Positive operators on three qubits: is AB + BA ≥ 0?

X, Y, Z are Pauli matrices, and a string is a product of them. Show that A and B are nonnegative, and decide whether AB + BA ≥ 0, as it would be for numbers.
  (a) A = 8 + 3Z₁ + 4Z₁X₂ − 3X₁Z₃; B = 4 + 3X₁X₂ − 2Z₁Z₃
  (b) A = 6 − 4Z₁ + Z₁X₂ − 3X₁Z₃; B = 5 − 4X₁X₂ + Z₁Z₃
  (c) A = 5 − 3Z₁ − Z₁X₂ − 2X₁Z₃; B = 5 − 4X₁X₂ − Z₁Z₃
  (d) A = 6 + Z₁ + Z₁X₂ − 3X₁Z₃; B = 6 + 4X₁X₂ − 4Z₁Z₃

Bounds are rounded outwards (lower ones down, upper ones up).

(a) A sum Σ aP of mutually anticommuting strings squares to Σ a², so it is at least −√(Σ a²). Splitting the terms into such groups,
  4Z₁X₂ − 3X₁Z₃ ≥ −√(16 + 9) = −5
  3Z₁ ≥ −3
and A ≥ 0. Likewise
  3X₁X₂ − 2Z₁Z₃ ≥ −√(9 + 4) = −√13
and B ≥ 4 − √13 ≥ 0.39. If A and B commuted, that would settle it. But AB − BA = 18iY₁X₂ + 12iY₁.

Anticommuting pairs drop out of the symmetric product: AB + BA = 64 − 12Z₃ + 24Z₁ − 34X₂Z₃ + 32Z₁X₂ − 24X₁Z₃ + 48X₁X₂ − 32Z₁Z₃. The question is whether M = AB + BA = 64 + 2H is nonnegative, where H = −6Z₃ + 12Z₁ − 17X₂Z₃ + 16Z₁X₂ − 12X₁Z₃ + 24X₁X₂ − 16Z₁Z₃.

Take the state (unnormalized, with Z = 1 on ↑):
  2|↑↑↑⟩ + 2|↑↓↑⟩ − 5|↓↑↑⟩ − 5|↓↓↑⟩ on sites 1, 2 and 3, with ⟨Z₁⟩ = ⟨Z₁X₂⟩ = ⟨Z₁Z₃⟩ = −21/29, ⟨Z₃⟩ = ⟨X₂Z₃⟩ = 1, ⟨X₁X₂⟩ = ⟨X₁Z₃⟩ = −20/29
This gives ⟨H⟩ = −6 + 12·(−21/29) − 17 + 16·(−21/29) − 12·(−20/29) + 24·(−20/29) − 16·(−21/29) = −1159/29 ≤ −39.9655. Then ⟨M⟩ = 64 + 2·(−1159/29) = −462/29 ≤ −15.9310, so the inequality is false. M's least eigenvalue (uncertified) is about −15.941.

(b) Grouping the terms,
  −4Z₁ − 3X₁Z₃ ≥ −√(16 + 9) = −5
  Z₁X₂ ≥ −1
and A ≥ 0. Likewise
  −4X₁X₂ + Z₁Z₃ ≥ −√(16 + 1) = −√17
and B ≥ 5 − √17 ≥ 0.87. But AB − BA = 32iY₁X₂ − 2iY₁.

Now AB + BA = 60 − 8Z₃ − 40Z₁ + 26X₂Z₃ + 10Z₁X₂ − 30X₁Z₃ − 48X₁X₂ + 12Z₁Z₃. The question is whether M = AB + BA = 60 + 2H is nonnegative, where H = −4Z₃ − 20Z₁ + 13X₂Z₃ + 5Z₁X₂ − 15X₁Z₃ − 24X₁X₂ + 6Z₁Z₃.

Take the state:
  4|↑↑↑⟩ − 4|↑↓↑⟩ − |↓↑↑⟩ + |↓↓↑⟩ on sites 1, 2 and 3, with ⟨Z₁⟩ = ⟨Z₁Z₃⟩ = 15/17, ⟨Z₃⟩ = 1, ⟨X₁X₂⟩ = 8/17, ⟨X₁Z₃⟩ = −8/17, ⟨Z₁X₂⟩ = −15/17, ⟨X₂Z₃⟩ = −1
This gives ⟨H⟩ = −4 − 20·(15/17) + 13·(−1) + 5·(−15/17) − 15·(−8/17) − 24·(8/17) + 6·(15/17) = −38. Then ⟨M⟩ = 60 + 2·(−38) = −16, so the inequality is false. M's least eigenvalue is about −16.048.

(c) Grouping the terms,
  −3Z₁ − 2X₁Z₃ ≥ −√(9 + 4) = −√13
  −Z₁X₂ ≥ −1
and A ≥ 4 − √13 ≥ 0.39. Likewise
  −4X₁X₂ − Z₁Z₃ ≥ −√(16 + 1) = −√17
and B ≥ 5 − √17 ≥ 0.87. But AB − BA = 24iY₁X₂ + 4iY₁.

Now AB + BA = 50 + 6Z₃ − 30Z₁ + 18X₂Z₃ − 10Z₁X₂ − 20X₁Z₃ − 40X₁X₂ − 10Z₁Z₃. The question is whether M = AB + BA = 50 + 2H is nonnegative, where H = 3Z₃ − 15Z₁ + 9X₂Z₃ − 5Z₁X₂ − 10X₁Z₃ − 20X₁X₂ − 5Z₁Z₃.

Take the state:
  3|↑↑↓⟩ + 3|↑↓↓⟩ + |↓↑↓⟩ + |↓↓↓⟩ on sites 1, 2 and 3, with ⟨Z₁⟩ = ⟨Z₁X₂⟩ = 4/5, ⟨Z₃⟩ = ⟨X₂Z₃⟩ = −1, ⟨X₁X₂⟩ = 3/5, ⟨X₁Z₃⟩ = −3/5, ⟨Z₁Z₃⟩ = −4/5
This gives ⟨H⟩ = 3·(−1) − 15·(4/5) + 9·(−1) − 5·(4/5) − 10·(−3/5) − 20·(3/5) − 5·(−4/5) = −30. Then ⟨M⟩ = 50 + 2·(−30) = −10, so the inequality is false. M's least eigenvalue is about −10.056.

(d) Grouping the terms,
  Z₁X₂ − 3X₁Z₃ ≥ −√(1 + 9) = −√10
  Z₁ ≥ −1
and A ≥ 5 − √10 ≥ 1.83. Likewise
  4X₁X₂ − 4Z₁Z₃ ≥ −√(16 + 16) = −4√2
and B ≥ 6 − 4√2 ≥ 0.34. But AB − BA = 8iY₁X₂ − 16iY₁.

Now AB + BA = 72 − 8Z₃ + 12Z₁ − 32X₂Z₃ + 12Z₁X₂ − 36X₁Z₃ + 48X₁X₂ − 48Z₁Z₃. The question is whether M = AB + BA = 72 + 4H is nonnegative, where H = −2Z₃ + 3Z₁ − 8X₂Z₃ + 3Z₁X₂ − 9X₁Z₃ + 12X₁X₂ − 12Z₁Z₃.

Take these blocks side by side:
  |↑↓⟩ + 7|↓↓⟩ on sites 1 and 3, with ⟨X₁⟩ = 7/25, ⟨Z₁⟩ = −24/25, ⟨Z₃⟩ = −1, ⟨X₁Z₃⟩ = −7/25, ⟨Z₁Z₃⟩ = 24/25
  |↑⟩ − |↓⟩ on site 2, with ⟨X₂⟩ = −1
A term's mean is the product of its parts' means in the blocks. This gives ⟨H⟩ = −2·(−1) + 3·(−24/25) − 8·(−1)·(−1) + 3·(−24/25)·(−1) − 9·(−7/25) + 12·(7/25)·(−1) − 12·(24/25) = −18.36. Then ⟨M⟩ = 72 + 4·(−18.36) = −1.44, so the inequality is false. M's least eigenvalue is about −1.477.